Three proposed lower bounds for masses 9, 1 and 4 and charges −1, −1/2 and 3

In the 3D continuum (ħ = 1), three particles with masses 9, 1 and 4 and charges −1, −1/2 and 3 have
H = p₁²/18 + p₂²/2 + p₃²/8 + 1/(2r₁₂) − 3/r₁₃ − 3/(2r₂₃).
E is the bottom of the spectrum at zero total momentum.
Test these claims.
(a) Particle 1 has at least −162/13, and screens particle 2's attraction from 3/2 to 1, so E ≥ −162/13 − 0.8·1²/2.
(b) With reduced masses 36/13 and 0.8, the cross term p₁·p₂ vanishes for s orbitals and the repulsion is positive, so E ≥ −162/13 − 0.9.
(c) Give each attracted particle half of p₃²/8, for reduced masses 72/17 and 8/9, and drop the repulsion: E ≥ −(72/17)·3²/2 − (8/9)·(3/2)²/2.

Final and intermediate bounds are rounded outwards (lower ones down, upper ones up) unless marked otherwise, with their coefficients rounded in the safe direction and the masses around a fixed centre up. Gaps come from the printed bounds.

1. A trial state. Any state's mean energy bounds E from above. Put r₁₂ = x + y, r₁₃ = x + z, r₂₃ = y + z, with volume r₁₂r₁₃r₂₃ dx dy dz. For the weight exp(−αx − βy − γz), let Π = αβγ. In units of 1/Π³, the overlap (the integral of 1) is 2(α + β + γ)(αβ + αγ + βγ) − 4Π, and the integral of 1/r₁₂ is 2α²β² + (α + β + γ)Π. By parts, ψ = e^(−F) has ⟨p²⟩ = ⟨∇²F⟩/2. Take ψ = exp(−r₁₂/2 − 5r₁₃).
ψ² has (α, β, γ) = (11, 1, 10), Π = 110 and overlap 2·22·131 − 4·110 = 5324. 1/r₁₂ gives 2·11² + 2420 = 2662, 1/r₁₃ gives 2·110² + 2420 = 26620 and 1/r₂₃ gives 2·10² + 2420 = 2620.
Then p₁² gives (1/2)·2662 + 5·26620 = 134431, p₂² gives (1/2)·2662 = 1331 and p₃² gives 5·26620 = 133100. The kinetic energy is (1/18)·134431 + (1/2)·1331 + (1/8)·133100 = 445885/18 and the net attraction is −(1/2)·2662 + 3·26620 + (3/2)·2620 = 82459.
Multiplying the exponents by λ gives ⟨H⟩ ≤ 4.652778λ² − 15.48816λ. At λ ≈ 1.664, E ≤ −15.48816²/(4·4.652778) ≤ −12.8892.

2. A bound that holds. Since p₃² = (p₁ + p₂)² = 0.7p₁² − 7p₂²/3 + (10/3)(0.3p₁ + p₂)², the kinetic energy is at least that of masses 3.50 and 2.4 around a fixed centre. Without 1/(2r₁₂) the ground state is exp(−21r₁₃/2 − 3.6r₂₃), at −63/4 − 2.7 = −18.45, and the next level is 2.025 higher. The bare ground state has ⟨r₁₂⟩ = 3/21 + 3/7.2 − (3·(21/2)² + 7·(21/2)·3.6 + 3·3.6²)/(2·14.1³) ≤ 0.4464, so by Cauchy–Schwarz 1/(2r₁₂) is at least (1/2)/0.4464 times its projector. That lifts this one state and leaves the next level where it is.
E ≥ −18.45 + min((1/2)/0.4464, 2.025) ≥ −17.3300.

3. The claims.
(a) comes to −12.8616 (rounded down), and is false: the trial state lies at least 0.0276 below it. By Newton's theorem 1/(2r₂₃) is the most that a spherical cloud can repel, so this is an upper bound.
(b) comes to about −13.3615, which the bounds here don't decide. The argument fails. The term (1/4)p₁·p₂ takes both signs, and a correlated state can make it negative.
(c) comes to −20.0589 (rounded down), and is sound. The two atoms don't commute, but a sum of operators is at least the sum of their minima.

Result: −17.3300 ≤ E ≤ −12.8892. Relative to the trial state's total binding, 12.8892, the gaps are 34.5% (Bazley) and 55.6% (claim (c)).